The transverse-field Ising model on a polyhedron of 10 triangles and 3 quadrilaterals, at Γ = 2

With Pauli matrices on 10 sites, H = C − Γ Σ Xᵢ and C = Σ J ZᵢZⱼ over 21 bonds:
J = 2 on 1–4, 1–8, 3–4, 3–10, 5–6, 5–7, 6–7, 8–9, 9–10
J = −1 on 1–2, 2–3, 2–9, 4–5, 4–6, 4–8, 4–10, 5–8, 6–10, 7–8, 7–10, 8–10
Bound the lowest energy E₀.

Bounds are rounded outwards (lower ones down, upper ones up), and the values g(b) are rounded down before they are summed. Errors come from the printed bounds.

C is least, −22, in 6 configurations, such as {1,2,3,5,9} down, which frustrates 4–5, 5–8, 6–7. So −22 − 10×2 = −42 ≤ E₀ ≤ −22. Give each site half of its bonds' energy, of size at most ½Σ|J|. Xᵢ anticommutes with that, so E₀ ≥ −√(2² + 1.5²) − 3×√(2² + 2.5²) − 3×√(2² + 3²) − 3×√(2² + 4²) ≥ −36.338. That ignores frustration. Sharing out only 0.7C, and bounding the rest by C's minimum, E₀ ≥ −0.3×22 − √(2² + 1.05²) − 3×√(2² + 1.75²) − 3×√(2² + 2.1²) − 3×√(2² + 2.8²) ≥ −35.855.

No off-diagonal element is positive, so E₀ ≥ min Hψ/ψ over configurations, for any ψ > 0 (Barta). Take ψ = r^(C/2) with r = 0.823. If flipping site i raises C by 2bᵢ, then Hψ/ψ = Σ g(bᵢ) with g(b) = −b/2 − 2×0.823ᵇ, which is at least −4.421 at b = 8, −3.622 at 6, −3.256 at 5, −2.918 at 4, −2.615 at 3, −2.355 at 2, −2.146 at 1, −2 at 0, −1.931 at −1, −1.953 at −2, −2.088 at −3, −2.36 at −4, −2.798 at −5, −3.437 at −6, −5.503 at −8. The worst configuration at 7 of the 20 values of C:
C | configurations | down spins of the worst | Hψ/ψ
−22 | 6 | {1,2,3,5,9} | g(8) + 2g(6) + 3g(5) + g(3) + 3g(2) ≥ −31.113
−18 | 8 | {1,2,3,9} | 3g(8) + 3g(5) + g(3) + 3g(−2) ≥ −31.505
−16 | 6 | {1,3,5,9} | g(8) + 2g(6) + 3g(3) + 3g(2) + g(−3) ≥ −28.663
−6 | 98 | {1,2,3,5,6,7,9} | 3g(5) + 3g(4) + g(3) + 3g(−6) ≥ −31.448
2 | 126 | {4,8} | g(5) + g(3) + 2g(2) + 2g(1) + 3g(−4) + g(−6) ≥ −25.39
8 | 48 | {1,2,3,4} | 2g(2) + 3g(1) + g(−2) + 2g(−4) + g(−5) + g(−8) ≥ −26.122
24 | 2 | {2,5,6,7} | g(−3) + 3g(−4) + 3g(−5) + 3g(−6) ≥ −27.873
The other 13 values of C give at least −29.583, so Barta's bound is E₀ ≥ −31.505.

The eigenvector certifies −28.63157 ≤ E₀ ≤ −28.63156. It has mean X ≈ 0.56, and weight ≈ 0.47 on the 6 minima of C. Optimized Barta and Rayleigh bounds, with sizes counted after symmetry, and errors from that upper end relative to the 6.63156 that it gains below −22:
  log ψ ∝ C (1 parameter): −31.498 (43%) and −28.048 (8.8%)
  a weight per bond (5 parameters): −30.228 (24%) and −28.305 (4.9%)
  + ZᵢZⱼ at distance 2 (11 parameters): −29.279 (9.8%) and −28.534 (1.5%)
  + all ZᵢZⱼ (12 parameters): −29.246 (9.3%) and −28.535 (1.5%)
  + any function of each bᵢ (22 parameters): −28.752 (1.8%) and −28.616 (0.23%)
Minimizing ⟨H⟩ subject only to ⟨O†O⟩ ≥ 0 needs no enumeration. It gives −29.209 (8.7%; 40 moments) with O spanned by 1 and single Paulis, −29.209 (8.7%; 96 moments) with bond ZZ too and −28.669 (0.56%; 613 moments, 0.5 s) with all bond strings.

The two simple lower bounds at other fields, each retuned, with wC shared out among the sites and the rest bounded by C's minimum:
Γ | w | anticommutation ≥ | r | Barta ≥ | E₀ ≤
0.25 | 0.1 | −23.74 | 0.6 | −22.41 | −22.15
1 | 0.35 | −28.93 | 0.748 | −25.25 | −24.03
3 | 1 | −42.80 | 0.8624 | −39.08 | −35.21
10 | 1 | −104.67 | 0.9513 | −103.26 | −101.22